The dipole polarizability of a Coulomb well with a repulsive 1/r² core, in two dimensions

One particle moves in the 2D continuum with H = −½∇² + V and V = 18/r² − 13/(2r). The positive function ψ = r⁶ exp(−r) solves Hψ = Eψ with E = −1/2, and so is the ground state. For W = r cos φ, bound α = 2⟨Wψ|(H − E)⁻¹|Wψ⟩/⟨ψ|ψ⟩ from both sides, using only averages in ψ. Bounds are rounded outwards. Widths are taken from the printed bounds; other table entries, intermediate steps and diagnostics use unrounded values.

As an exception, percentages come from the printed numbers.

The density ψ² has ⟨r⟩ = 7, ⟨r²⟩ = 105/2, ⟨r³⟩ = 420 and ⟨r⁴⟩ = 3570. With u = rψ′/ψ, ⟨u²⟩ = 9/2, ⟨u²r⟩ = 42 and ⟨u²r²⟩ = 420, and by parts ⟨2urᵏ⟩ = −(k + 2)⟨rᵏ⟩. The angular factor Y = cos φ has mean square 1/2, and −r²∇²Y = Y.

For a trial response Fψ, the energy above E is ½⟨|∇F|²⟩, so Hylleraas's principle reads α ≥ ⟨4FW − |∇F|²⟩. With F = f(r)Y this is (1/2)⟨4fr − f′² − f²/r²⟩. The best multiple of r gives Kirkwood's α ≥ (1/2)×105²/2 = 11025/4 ≈ 2756. Adding r² gives the matrix [2, 21; 21, 525/2] and source v = (105, 840), so f = 945r/8 − 25r²/4 and α ≥ (1/2)×(57225/8) = 57225/16 ≈ 3576.5.

From above, take any flow J that carries the induced charge, −∇·(ψ²J) = 2ψ²W. Then ⟨4FW − |∇F|²⟩ = ⟨|J|² − |J − ∇F|²⟩, so α ≤ ⟨|J|²⟩ (Thomson's principle), with no need for a gap. For J = aY r̂ + br∇Y, any a(r) fixes b = 2r² + ra′ + (1 + 2u)a, and α ≤ (1/2)⟨a² + b²⟩. A purely angular flow gives α ≤ 2⟨r⁴⟩ = 7140. For a = c, the bound is (1/2)[14280 − 2×315c + Bc²], with B = 4×(9/2) − 2 = 16. At c = 315/16 it is α ≤ 129255/32 ≈ 4040. Two terms have B = [16, 126; 126, 2205/2] and the source 3v, so a = 135/8 + 5r/14 and α ≤ 64515/16 ≈ 4032.2.

With n terms on each side (powers 1, 2, 3, 4, … in f, and one lower in a):
n | ms | α ≥ | α ≤ | width/α
1 | 0.5 | 2750 | 4040 | 32%
2 | 1 | 3570 | 4040 | 12%
3 | 2 | 3890 | 4030 | 3.5%
4 | 4 | 3986 | 4028 | 1.0%
6 | 11 | 4021.8 | 4027.1 | 0.13%
8 | 15 | 4026.13 | 4027.02 | 0.022%
12 | 36 | 4026.956 | 4027.005 | 0.0012%

Before rounding, the width is exactly ⟨|J − ∇F|²⟩. The flow accounts for 1.0% of it at n = 1 and 2.8% at n = 2. Kirkwood's value, 11025/4, is 32% too low. Read backwards with the last row, Unsöld's α ≤ 2⟨W²⟩/Δ limits the gap Δ from E to this channel's spectrum to at most 0.01304. The continuum is 1/2 above E, so the channel holds a bound state.